Is there a gap in a chain of 3 species with biased exchange?

Each site of an infinite chain has the states |0⟩, |1⟩, |2⟩, and H = Σhᵢ, where hᵢ acts on 2 consecutive sites as P₁ + P₂ + P₃ + (1/4)P₄, with orthogonal projectors on
P₁: |01⟩ − 3|10⟩
P₂: |02⟩ − 2|20⟩
P₃: |12⟩ − 2|21⟩
P₄: the span of |11⟩, |22⟩
Bound Δ, the infimum of the positive spectrum over all finite defects and domain walls between zero-energy states.

All bounds are rounded outwards (lower ones down, upper ones up). The percentage width comes from the printed bounds, as does the percentage after “at least”, which is rounded down.

The moves conserve the counts N(1) and N(2). Up to period 3, the repeating pattern on which no term acts is 0.

Upper bounds. H maps a finite defect in such patterns only to other shapes and positions of it, and any positive level among these is at least Δ (z is the Bloch phase per step, tried at ±1). A search of hundreds of defects for low levels gave these examples:
- …000 1 000… only hops, in steps of 1. On it 10H = 10 − 3z − 3z⁻¹. At z = 1 this is 2/5.
- …000 2 000… only hops, in steps of 1. On it 5H = 5 − 2z − 2z⁻¹. At z = 1 this is 1/5.

On 3 sites, h₁+h₂ splits the strings on which it acts into connected classes:
001 010 100: [[1,−3,0], [−3,10,−3], [0,−3,9]]/10, eigenvalues 0, 7/10, 13/10
002 020 200: [[1,−2,0], [−2,5,−2], [0,−2,4]]/5, eigenvalues 0, 3/5, 7/5
011 101 110: [[7,−6,0], [−6,20,−6], [0,−6,23]]/20, characteristic polynomial 400x³ − 1000x² + 689x − 107, eigenvalues 0.219, 0.863, 1.42
012 021 102 120 201 210: [[3,−4,−3,0,0,0], [−4,10,0,0,−4,0], [−3,0,11,−4,0,0], [0,0,−4,10,0,−4], [0,−4,0,0,9,−3], [0,0,0,−4,−3,17]]/10, eigenvalues 0, 3/5 (×2), 7/5 (×2), 2
022 202 220 (and 2 more with this spectrum): [[9,−8,0], [−8,20,−8], [0,−8,21]]/20, characteristic polynomial 400x³ − 1000x² + 661x − 93, eigenvalues 0.192, 0.804, 1.50
111 (and 1 more with this spectrum): 1/2

A short certificate, checked exactly, is M = {h₁,h₂} + ΣᵢΣ_P aᵢ(P) g(P) Pᵢ ≥ 0, where h = Σg(P) P:
projector | g | a₁, a₂ | g − Σa
P₁, P₂ | 1 | 0.6, 0.35 | 0.05
P₃ | 1 | 0.5, 0.45 | 0.05
P₄ | 1/4 | 0.1, 0.1 | 0.05
The anticommutators have total weight 1 at distance 1, as in H², and farther terms commute and have products ≥ 0. So the translates of M add up to at most H² − 0.05H, and Δ ≥ 0.05.

Lower bounds. Let εₘ be the least nonzero level of m consecutive terms with open ends. Terms more than 1 apart commute, so their products are ≥ 0, and ‖h‖ ≤ 1. Squaring the block and adding its translates, as Knabe did, then gives Δ ≥ (mεₘ − 1)/(m − 1), which no length below makes positive. Gosset and Mozgunov's weights j(m + 1 − j) on the terms give (28/27)(ε₆ − 3/28) at m = 6. More flexibly, a semidefinite program makes Σᵢⱼhᵢhⱼ/(m − |i − j|) − γΣhᵢ/m + Y⊗1 − 1⊗Y ≥ 0 on the block, where Y acts on the excited states of m − 1 terms, within each class of strings that they connect. Over all translates Y cancels and only distant products are missing, so H² ≥ γH and Δ ≥ γ.
m | largest matrix | εₘ ≥ | in the class of | Gosset–Mozgunov | unknowns in Y | γ | seconds
2 | 6 | 0.1923 | 022 | none | 5 | 0.138 | 0.07
3 | 12 | 0.1708 | 0112 | none | 47 | 0.199999 | 0.1
4 | 30 | 0.1657 | 00022 | none | – | not run | 0.03
5 | 90 | 0.1623 | 000022 | 0.0212 | – | not run | 0.08
6 | 210 | 0.1607 | 0000022 | 0.0555 | – | not run | 0.3

What mattered at m = 3. Each version of that inequality is limited by a worst block state (uncertified), whose products at distance 0, 1, … add up to about the best γ, in units of its energy. With Y = 0 it has 11, 32, 57% of its energy on successive terms (averaged over degenerate states), whereas Y forces equal shares.
version | % of its energy in the leading parts of h | products by distance | γ
Y = 0 | P₄: 70, P₂: 20, P₃: 10 | 0.4767, −0.4148, 0.0002 | 0.0620
no products beyond distance 1 | P₂: 100 | 1.000, −0.800 | 0.199999
full | P₂: 100 | 1.000, −0.800, ≈0 | 0.199999

So 0.199999 ≤ Δ ≤ 1/5, a width of under 0.001% of the upper bound. The level ε₆ ≤ 0.1608, with <1, 1, 3, 8, 20, 68% of its energy on successive terms (averaged over its degenerate states), lies at least 19% below Δ: the ends put it inside the bulk gap.